The equation of state of the ionic Hubbard model on a chain with triangles and four sites per cell

Spin-½ electrons move on an infinite one-dimensional lattice with sites A, B, C and D in each cell. Each cell's bonds, with the far end's cell offset in brackets, are of five types:
  α: A–C
  β: A–D
  γ: B–D, D–B(1)
  δ: B–B(1)
  ζ: D–D(1)
Coordination numbers are 2 for A, 4 for B, 1 for C, and 5 for D.

  H = −Σ_bonds t T_ij + Σ_sites [U d_i + ε n_i],

with T_ij = Σ_σ (c†_iσ c_jσ + h.c.), n_i = n_i↑ + n_i↓ and d_i = n_i↑ n_i↓. Here t = 1 and U = 6; ε = −0.5 on A; ε = 0.5 on B, C and D. Let e(n) be the ground-state energy per site at n electrons per site. What do bounds on it prove about the chemical potential, the charge gap at n = 1 and phase separation?

Bounds are rounded outwards (lower ones down, upper ones up), and the lines' intercepts down. Percentages come from the printed numbers.

Lower bounds come from Anderson's argument. In a symmetry-averaged state equivalent terms have equal means, so one cell of H − μ Σ n_i has the same mean as any cluster operator h with the same total coefficient for each type of term. That mean is at least the lowest level of h over all particle numbers, or the sum of these if several clusters share h. The coefficients are optimized on the sites B0 D0 B1 D1 (I) and A0 B0 C0 D0 (II), and then on D0 A1 B1 C1 D1 B2 D2, there with T_ij and S_i·S_j allowed on further pairs (S_i the spin at i), in 0.7 s a point. Sites are named by position, so B1 is site B of cell 1. Upper bounds are from matrix-product states of bond dimension up to 56. The gap between the two is given relative to the energy that the upper bound gains over uncorrelated sites, filled at random so as to minimize just the on-site terms.

At n = 1, with sites numbered from 1 as listed, the coefficients on four sites, at μ = 2.72, round to
  h on I = −0.72 T_12 − 0.54 T_23 − 0.72 T_34 − T_13 − T_24 + 1.33 d_1 + 4.67 d_3 + 4.55 d_2 + 1.32 d_4 − 0.29 n_1 − 1.93 n_3 − 1.87 n_2 − 0.27 n_4.
  h on II = −T_13 − T_14 − 0.02 T_24 + 6 d_1 + 6 d_3 + 0.13 d_4 − 3.22 n_1 − 2.22 n_3 − 0.08 n_4.
With 0, 1, 2, … electrons the lowest levels are about 0.00, −3.39, −6.04, −6.41, −6.550, −5.51, −3.56, −0.27, 3.15 on I; 0.00, −4.03, −6.42, −6.781, −6.783, −6.781, −6.40, −3.38, 1.09 on II. The proved minima give e ≥ [−6.5504 − 6.7828 + 2.72 × 4]/4 ≥ −0.614.

The table's other lower bounds, including all those on 7 sites, come from separate certificates that are not shown. Unless stated otherwise, what follows uses the better lower bound in each row. Each certificate holds at every density, as a line of slope μ below e(n).
n | lower bound, 4 sites | lower bound, 7 sites | upper bound | uncorrelated sites | gap | the better bound's line
1/4 | −0.816 | −0.765 | −0.643 | −0.125 | 24% | −0.488 − 1.11n
1/2 | −1.224 | −0.989 | −0.872 | 0 | 13% | −1.091 + 0.204n
3/4 | −1.058 | −0.904 | −0.768 | 0.125 | 15% | −1.3 + 0.527n
1 | −0.614 | −0.408 | −0.240 | 0.250 | 34% | −3.353 + 2.945n
5/4 | 0.672 | 0.838 | 1.006 | 1.625 | 27% | −6.12 + 5.566n
3/2 | 2.353 | 2.441 | 2.578 | 3.250 | 20% | −7.885 + 6.884n
7/4 | 4.280 | 4.307 | 4.387 | 4.875 | 16% | −9.658 + 7.98n
Exactly, e(0) = 0 and e(2) = 6.5.

Since e is convex, its slopes on either side of n lie between those of any chords to a lower and a higher density. The best chords give:
  n = 1/4: μ ≥ (−0.765 − 0)/0.25 ≥ −3.06 and μ ≤ (−0.872 + 0.765)/0.25 ≤ −0.42
  n = 1/2: μ ≥ (−0.989 + 0.643)/0.25 ≥ −1.39 and μ ≤ (−0.768 + 0.989)/0.25 ≤ 0.89
  n = 3/4: μ ≥ (−0.904 + 0.872)/0.25 ≥ −0.13 and μ ≤ (−0.240 + 0.904)/0.25 ≤ 2.66
  n = 1: μ ≥ (−0.408 + 0.768)/0.25 ≥ 1.44 and μ ≤ (1.006 + 0.408)/0.25 ≤ 5.66
  n = 5/4: μ ≥ (0.838 + 0.240)/0.25 ≥ 4.31 and μ ≤ (2.578 − 0.838)/0.25 ≤ 6.96
  n = 3/2: μ ≥ (2.441 − 1.006)/0.25 ≥ 5.74 and μ ≤ (4.387 − 2.441)/0.25 ≤ 7.79
  n = 7/4: μ ≥ (4.307 − 2.578)/0.25 ≥ 6.91 and μ ≤ (6.5 − 4.307)/0.25 ≤ 8.78
The charge gap at n = 1, the jump of the slope, is at most 5.66 − 1.44 = 4.22. Chords cannot show that it is positive.

If two densities coexist, e is linear between them. That rules out these pairs, and any that enclose them:
  0 and 1/2: mixed with weights 1/2 and 1/2, they have energy at least −0.495, but e(1/4) ≤ −0.643;
  1/4 and 3/4: mixed with weights 1/2 and 1/2, they have energy at least −0.835, but e(1/2) ≤ −0.872;
  1/2 and 1: mixed with weights 1/2 and 1/2, they have energy at least −0.699, but e(3/4) ≤ −0.768;
  3/4 and 5/4: mixed with weights 1/2 and 1/2, they have energy at least −0.033, but e(1) ≤ −0.240;
  1 and 3/2: mixed with weights 1/2 and 1/2, they have energy at least 1.016, but e(5/4) ≤ 1.006;
  3/2 and 2: mixed with weights 1/2 and 1/2, they have energy at least 4.470, but e(7/4) ≤ 4.387.

At a given μ the density minimizes e − μn. A line a + sn and a trial value Φ of e − μn then require a + (s − μ)n ≤ Φ.
  At μ = 0.5 the state with n = 3/4 reaches −1.143, so n ≥ (−1.143 + 0.488)/(−1.11 − 0.5) ≥ 0.40 and n ≤ (−1.143 + 3.353)/(2.945 − 0.5) ≤ 0.91.
  At μ = 2.5 the state with n = 1 reaches −2.740, so n ≥ (−2.740 + 1.300)/(0.527 − 2.5) ≥ 0.72 and n ≤ (−2.740 + 6.120)/(5.566 − 2.5) ≤ 1.11.
  At μ = 4.5 the state with n = 1 reaches −4.740, so n ≥ (−4.740 + 3.353)/(2.945 − 4.5) ≥ 0.89 and n ≤ (−4.740 + 6.120)/(5.566 − 4.5) ≤ 1.30.
  At μ = 6 the state with n = 5/4 reaches −6.494, so n ≥ (−6.494 + 3.353)/(2.945 − 6) ≥ 1.02 and n ≤ (−6.494 + 7.885)/(6.884 − 6) ≤ 1.58.